Is Seidl's plan optimal for five electrons with a softened Coulomb repulsion?

On a continuous line, the unit cells from x = 0 to 13 have constant densities ρ = A 0.1, B 0.1, C 0.15, D 0.15, E 0.2, F 0.25, G 0.35, H 0.45, J 0.55, K 0.75, L 0.7, M 0.7, P 0.55. Pairs at distance d repel with w = 1/√(d² + 6.25). V is the least mean repulsion of any plan, a joint distribution of the 5 positions with density ρ.

Bounds on V are rounded outwards (lower ones down, upper ones up), and percentages come from the printed numbers. Numbers after “at least” are rounded down, and those after “within” up, as is the constant κ.

With ∫xρ = 43.1 and ∫x²ρ ≈ 418.267, the mean d² of a pair is at most (1/2)(418.267 − 1857.61/5) ≈ 23.37, which would need a fixed centre of mass. As w is falling and convex in d², V ≥ 1.837.

The running totals of ρ are 0.1, 0.2, 0.35, 0.5, 0.7, 0.95, 1.3, 1.75, 2.3, 3.05, 3.75, 4.45, 5. Seidl's plan puts particles where they reach t, t + 1, t + 2, t + 3 and t + 4, for t uniform in (0, 1), moving linearly through
t | positions | repulsion, at the unrounded positions
0 | 0, 6.14, 8.45, 9.93, 11.36 | 2.088
0.05 | 0.5, 6.29, 8.55, 10, 11.43 | 2.118
0.1 | 1, 6.43, 8.64, 10.07, 11.5 | 2.151
0.2 | 2, 6.71, 8.82, 10.21, 11.64 | 2.223
0.3 | 2.67, 7, 9, 10.36, 11.79 | 2.279
0.35 | 3, 7.11, 9.07, 10.43, 11.86 | 2.304
0.45 | 3.67, 7.33, 9.2, 10.57, 12 | 2.359
0.5 | 4, 7.44, 9.27, 10.64, 12.09 | 2.386
0.7 | 5, 7.89, 9.53, 10.93, 12.45 | 2.469
0.75 | 5.2, 8, 9.6, 11, 12.55 | 2.485
0.95 | 6, 8.36, 9.87, 11.29, 12.91 | 2.548
1 | 6.14, 8.45, 9.93, 11.36, 13 | 2.557
Integrating over t gives V ≤ 2.3617598. The plan would be optimal if w were convex in d, but w is concave below d ≈ 1.77. The tangent at d = 3.19 stays under w down to 0, and using it on that stretch makes w convex and gives V ≥ 2.3175220. The two differ because neighbours come within 1.36.

A plan on cell centres becomes a continuous one, with the same distances, when all particles slide together across their cells. This one gives V ≤ 2.375:
probability | cells | d | repulsion, rounded
0.1 | AGJLM | 6, 8, 10, 11, 2, 4, 5, 2, 3, 1 | 2.102
0.1 | BGJLM | 5, 7, 9, 10, 2, 4, 5, 2, 3, 1 | 2.161
0.05 | CGKKM | 4, 7, 7, 9, 3, 3, 5, 0, 2, 2 | 2.304
0.05 | CGKLP | 4, 7, 8, 10, 3, 4, 6, 1, 3, 2 | 2.125
0.05 | CHKLP | 5, 7, 8, 10, 2, 3, 5, 1, 3, 2 | 2.217
0.15 | DHKLP | 4, 6, 7, 9, 2, 3, 5, 1, 3, 2 | 2.295
0.2 | EHKLP | 3, 5, 6, 8, 2, 3, 5, 1, 3, 2 | 2.395
0.05 | FHKLP | 2, 4, 5, 7, 2, 3, 5, 1, 3, 2 | 2.525
0.1 | FJJMM | 3, 3, 6, 6, 0, 3, 3, 3, 3, 0 | 2.644
0.1 | FJKMM | 3, 4, 6, 6, 1, 3, 3, 2, 2, 0 | 2.684
0.05 | GJKMP | 2, 3, 5, 6, 1, 3, 4, 2, 3, 1 | 2.680

For a lower bound, take any plan and round each coordinate up or down at random, independently and without bias, to a mesh of spacing h. That adds a variance of h²/6 on average, so if w″ ≤ κ the repulsion rises by at most κh²/6 for each pair, or 5κh²/3 in all. Here w″ peaks at d² = 9.375, and κ = 0.013 suffices. Whatever the plan, each cell's weight goes equally to its ends, giving node occupations m. So for any potential u on the nodes, the rounded plan costs at least the mesh bound, Σmu + min(repulsion − Σu), minimized over all their configurations. For h = 1, with an optimal u rounded:
x = 0, 1, 2, 3, 4, 5, 6, 7, 8, 9, 10, 11, 12, 13: m = 0.05, 0.1, 0.125, 0.15, 0.175, 0.225, 0.3, 0.4, 0.5, 0.65, 0.725, 0.7, 0.625, 0.275; u = 0, 0.054, 0.115, 0.192, 0.289, 0.401, 0.535, 0.635, 0.728, 0.768, 0.776, 0.718, 0.587, 0.434
Rounded down, Σmu is 3.0185 and the minimum is −0.6663, with particles at 0, 6, 8, 11 and 11.

Finer meshes, with upper bounds from sliding plans across cells of side h (the best of which stands for V in gap/V), give
h | nodes | mesh bound | 5κh²/3, rounded up | V ≥ | V ≤ | gap/V | time
1 | 14 | 2.352 | 0.022 | 2.330 | 2.375 | 1.9% | 0.04 s
1/2 | 27 | 2.3583 | 0.0055 | 2.3528 | 2.3637 | 0.46% | 0.3 s
1/4 | 53 | 2.35953 | 0.00136 | 2.35817 | 2.36098 | 0.12% | 5 s

In the finest mesh plan, particles can coincide, and the centre of mass has variance 0.45, against 0.55 in Seidl's. A particle's mean distance to its nearest neighbour, by its cell, is (uncertified)
cell | A | B | C | D | E | F | G | H | J | K | L | M | P
Seidl's plan | 5.79 | 5.07 | 4.42 | 3.78 | 3.17 | 2.63 | 2.18 | 1.80 | 1.47 | 1.39 | 1.39 | 1.42 | 1.54
mesh plan | 5.78 | 5.06 | 4.44 | 3.77 | 3.23 | 2.59 | 2.24 | 1.94 | 1.35 | 1.05 | 1.21 | 1.02 | 1.81

The best of these bounds are 2.35817 ≤ V ≤ 2.36098, so Seidl's plan is too high by at least 0.033%. Changing the range in w = 1/√(d² + s), and taking the better of the mesh h = 1/4 and the bounds from Seidl's plan:
s | V ≥ | V ≤ | Seidl's plan | which is
1 | 3.1827 | 3.1828 | 3.1828 | optimal, as the tangent at d = 1.28 leaves w unchanged at all its distances
2.25 | 2.8766 | 2.8824 | 2.8824 | within 0.21%, but not proved optimal
16 | 1.81834 | 1.81935 | 1.82352 | too high by at least 0.22%
56.25 | 1.1600 | 1.1604 | 1.1641 | too high by at least 0.31%